The occupation of 3b₃u in cyclic Li₂Cl₂ from density matrices under an energy cap

Li₂Cl₂ is a rhombus with Li on the y axis and Cl on the z axis. It has Li–Cl = 2.19 Å and ∠ClLiCl = 108°. Ĥ is the Coulomb Hamiltonian of 6 electrons (34 more are frozen) in 8 orbitals: 2b₃u² 5b₁u² 2b₂g² of Hartree–Fock (RHF) in cc-pVDZ, and the span of their 5 most occupied MP2 natural virtuals. Its rounded integrals define a finite-basis problem, not the continuum one. Energies are in mEh, with totals counted from E(RHF) = −934.146 Eh. The Fock levels are 2b₃u −430 (91% on Cl), 5b₁u −423 (100% on Cl), 2b₂g −415 (100% on Cl), 3b₃u 526, 7ag 872, 4b₃u 915, 3b₂g 919 and 6b₁u 1007. Percentages are uncertified weights of orbitals on sets of like atoms and, below, of vectors in excitations i → a of the RHF determinant (only the largest are listed).

ψ is the lowest of 318 ¹Ag states (in D₂h), and A is the occupation of 3b₃u, the number of electrons in that orbital. Operators are projected on these states. Enclose ⟨A⟩ in ψ by semidefinite programs over the 319 elements of the one- and two-electron density matrices, given the electron number N, the spin S and an upper bound U on the energy. Bounds are rounded outwards. Widths are taken from the printed bounds; other table entries, intermediate steps and diagnostics use unrounded values.

The one-electron matrix of A has the rounded eigenvalues 0 (×7), 1. Filling the unrounded ones from either end with 3 pairs gives A₋ = 0 ≤ A ≤ A₊ = 2. Every state has ⟨O†O⟩ ≥ 0 for O ~ aa (D), a†a† (Q) and a†a (G), and ⟨O†O + OO†⟩ ≥ 0 for aaa (T1) and a†aa (T2). For O ~ a†a that keep its spin and spatial symmetry, the eigenstate ψ also obeys 5 Brillouin equations ⟨[Ĥ, O]⟩ = 0 (B) and, being the lowest, stability, ⟨[O†, [Ĥ, O]]⟩ ≥ 0 (St). So ⟨A⟩ lies between the extremes of A over all density matrices that pass these tests and have ⟨Ĥ⟩ ≤ U; no gap is needed. With U = −32.79, from full CI, verified dual solutions give these intervals, whose widths are in units of 0.00457, the distance from RHF's 0 to the uncertified true 0.00457:
conditions | largest block | seconds | energy ≥ | ⟨A⟩ | width
D and occupations ≤ 2 | 13 | 0.21 | −1008 | [A₋, 1.79] | 390
DQ | 13 | 0.23 | −97 | [A₋, 0.14] | 31
DQG | 18 | 0.60 | −35.9 | [0.000, 0.019] | 4.2
DQG + B | 18 | 0.59 | −35.9 | [0.000, 0.018] | 3.9
DQG + T1 + T2 | 132 | 10 | −32.860 | [0.0035, 0.0059] | 0.53
DQG + T1 + T2 + B | 132 | 10 | −32.860 | [0.0036, 0.0058] | 0.48

B removes 5.3% of the DQG width. It cannot raise the energy bound, since the relaxed set is closed under orbital rotations. T1 and T2 take the distance from that bound to U from 3.11 to 0.07, for which a square-root law predicts a width of 0.019×√(0.07/3.11) ≈ 0.0029; it is 0.0024. Keeping occupations between 0 and 2, DQG + B gives [A₋, 0.058] without D, [0.000, 0.024] without Q and [A₋, 0.13] without G.

On states of this N and S, with the squares O†O sorted by O's spin, the DQG certificates read, with rounded multipliers, A − 0.000 ⪰ 0.000364(U − Ĥ) + squares, whose mean in ψ includes 32% from singlet G, 25% from triplet G and 21% from triplet D; and 0.019 − A ⪰ 0.00264(U − Ĥ) + squares, whose mean in ψ includes 37% from singlet G, 24% from singlet D and 13% from triplet G. DQG's extreme one-electron density matrices (uncertified) differ most in:
element | of A | at the minimum | in ψ | at the maximum
3b₃u | 1 | 0.0005 | 0.005 | 0.018
2b₂g | 0 | 1.989 | 1.987 | 1.981
2b₃u | 0 | 1.990 | 1.988 | 1.982
2b₃u–3b₃u | 0 | 0.002 | 0.006 | −0.003
The minimum has |⟨[Ĥ, O]⟩| = 12 for the rotation of 2b₃u into 3b₃u, and a violated doublet T2 condition, led by a†(5b₁u) a(2b₂g) a(2b₃u). The maximum has |⟨[Ĥ, O]⟩| = 2.9 for the rotation of 3b₃u into 4b₃u, and a violated doublet T2 condition, led by a†(2b₃u) a(2b₂g) a(3b₃u).

Looser caps give these intervals, beside the extremes over genuine states under the same cap:
cap U | all ¹Ag states (uncertified) | DQG | DQG + B | DQG + B + St
none | – | [A₋, A₊] | [A₋, A₊] | [A₋, A₊]
0 (RHF) | [0.000, 0.070] | [A₋, 0.083] | [A₋, 0.082] | [A₋, 0.082]
−32.4 (CISD) | [0.0023, 0.0078] | [0.000, 0.020] | [0.000, 0.019] | [0.000, 0.019]
−32.79 (full CI) | [0.00434, 0.00481] | [0.000, 0.019] | [0.000, 0.018] | [0.000, 0.018]